Second-order bounds on the occupation of π₇ in 2,2′-bifuran

2,2′-Bifuran, C₈H₆O₂, has the SMILES c1coc(-c2ccco2)c1, whose order numbers its heavy atoms. It is held planar, with these (y, z) in Å and their images under (y, z) → (−y, −z): C1 (0.68, 2.88), C2 (−0.68, 2.78), O3 (−1.06, 1.47), C4 (0.08, 0.71), C6 (−1.18, −1.54). Hydrogens lie on the outer bisectors, with C–H = 1.09 Å. Ĥ is the Coulomb Hamiltonian of 8 of its 12 valence π electrons (62 electrons in all are frozen) in 8 orbitals: π₃² π₄² π₅² π₆² of Hartree–Fock (RHF) in 6-31G, and the 4 virtual π combinations closest to the STO-3G space. Its rounded integrals define a finite-basis problem, not the continuum one. Energies are in Eh, with totals counted from E(RHF) = −455.899 Eh. The Fock levels are π₃ −0.410 (18% each on C10 and C6), π₄ −0.401 (20% each on C1 and C7), π₅ −0.376 (19% each on C1 and C7), π₆ −0.275 (17% each on C2 and C8), π₇ 0.165 (16% each on C10 and C6), π₈ 0.276 (20% each on C2 and C8), π₉ 0.322 (22% each on C1 and C7) and π₁₀ 0.391 (23% each on C4 and C5). Percentages are uncertified weights of orbitals on atoms and, below, of vectors in excitations i → a of the RHF determinant (only the largest are listed).

ψ is the lowest of 900 ¹Ag states (in C₂h), and A is the occupation of π₇, the number of electrons in that orbital. Operators are projected on these states. Enclose ⟨A⟩ in ψ with a width quadratic in the error of the trial states φ: configuration interaction truncated by excitation rank. A sharp floor under the second level may be used. Bounds are rounded outwards. Widths are taken from the printed bounds; other table entries, intermediate steps and diagnostics use unrounded values.

As exceptions, shares of the width and ratios quoted in the text come from the printed numbers. The bound s on the sine of φ's angle to ψ is rounded up.

The one-electron matrix of A has the rounded eigenvalues 0 (×7), 1. Filling the unrounded ones from either end with 4 pairs gives A₋ = 0 ≤ A ≤ A₊ = 2. The second ¹Ag level (22% π₅ → π₇), rounded down, is β = 0.190. A verified Cholesky factorization of Ĥ − β plus a rank-one term proves that only ψ lies below it (this step needs the whole matrix, and is not timed below). Let E and a be the means in φ, r = (Ĥ − E)φ, σ = ‖r‖ and f = (A − a)φ. By Temple and Eckart, the sine of φ's angle to ψ is at most s = σ/√(σ² + (β − E)²).

For x ⊥ φ, subtracting [Ĥ, |x⟩⟨φ| − |φ⟩⟨x|] from A leaves ⟨A⟩ unchanged since ψ is an eigenstate (the hypervirial theorem). In φ, the mean becomes a′ = a − 2⟨r, x⟩ and the spread ρ = ‖f − Kx‖, where K is Ĥ − E projected off φ. Splitting ψ along and across φ then puts ⟨A⟩ between a′ ∓ 2sρ + s²(A∓ − a′ ∓ 2σ‖x‖), and solving Kx ≈ f removes the term linear in s.

CISDTQ5 has E = −0.0858 and σ = 0.01879, so s = 0.01879/√(0.01879² + 0.2758²) ≈ 0.0680. It has a = 0.0935, ‖f‖ = 0.3623 and ⟨r, f⟩ = 0. On f, K has mean 0.61311 and root mean square 0.65077, so the best multiple is x = (0.61311/0.65077²) f = 1.45 f, with ρ = 0.3623×√(1 − (0.61311/0.65077)²) ≈ 0.121. With x minimizing ρ among m vectors f, Kf, …:
m | ms | ρ | ‖x‖ | a′ | 2sρ | lower | upper
0 | – | 0.362 | 0 | 0.0935 | 0.0492 | 0.04 | 0.16
1 | 6 | 0.121 | 0.525 | 0.0935 | 0.0165 | 0.076 | 0.119
2 | 24 | 0.0694 | 0.614 | 0.0945 | 0.00943 | 0.084 | 0.113
4 | 35 | 0.0243 | 0.685 | 0.0940 | 0.00330 | 0.090 | 0.107
8 | 49 | 0.00283 | 0.707 | 0.0941 | 0.000384 | 0.093 | 0.104
16 | 68 | 3.36×10⁻⁵ | 0.708 | 0.0941 | 4.57×10⁻⁶ | 0.0935 | 0.1031

At m = 8 the bounds are 0.0941 − 0.000384 − 0.00462×(0.094 + 0.027) and 0.0941 + 0.000384 + 0.00462×(1.906 + 0.027). The two terms in ρ are then 7.0% of the width, against 82% at m = 0. The last x is 52% π₆² → π₇², 9.9% π₅ π₆ → π₇ π₈ and 5.6% π₄ π₆ → π₇ π₉, and its largest contributions to a′ − a are 0.00011 (π₄² π₅² π₆² → π₇² π₈² π₉²), 6.7×10⁻⁵ (π₃ π₄ π₅² π₆² → π₇² π₈² π₉ π₁₀) and 6.4×10⁻⁵ (π₃² π₄ π₅ π₆² → π₇² π₈ π₉ π₁₀²).

Diagonalization gives 0.09420, from which these errors are counted. Each row uses the first m within 15% of its best width, and the last column divides its width by 0.0942, the distance from RHF's 0 to the uncertified true 0.0942 (A₋ or A₊ marks a bound no better than that):
φ | dimension | σ | s | error of a | of the last a′ | width at m = 0 | m used | lower | upper | relative width
RHF | 1 | 0.257 | 0.804 | −0.094 | −0.094 | 1.3 | 0 | A₋ | 1.3 | 14
CISD | 81 | 0.0947 | 0.332 | −0.020 | −0.0065 | 0.51 | 4 | 0.05 | 0.33 | 3.0
CISDT | 289 | 0.0922 | 0.324 | −0.018 | −0.0059 | 0.49 | 4 | 0.05 | 0.32 | 2.9
CISDTQ | 611 | 0.0205 | 0.0741 | −0.00086 | −0.00015 | 0.13 | 8 | 0.092 | 0.106 | 0.15
CISDTQ5 | 819 | 0.0188 | 0.0680 | −0.00069 | −0.00012 | 0.12 | 8 | 0.093 | 0.104 | 0.12
CISDTQ56 | 891 | 0.00225 | 0.00815 | −8.4×10⁻⁶ | −1.1×10⁻⁶ | 0.013 | 16 | 0.09418 | 0.09433 | 0.0016

For RHF the commutator gains less than 15%. From CISD to CISDTQ56, s falls 41-fold, the plain width 39-fold and the corrected one 1900-fold. The largest changes of occupation from RHF are π₄ −0.048, π₅ −0.060, π₆ −0.091, π₇ +0.094 and π₈ +0.061 (uncertified).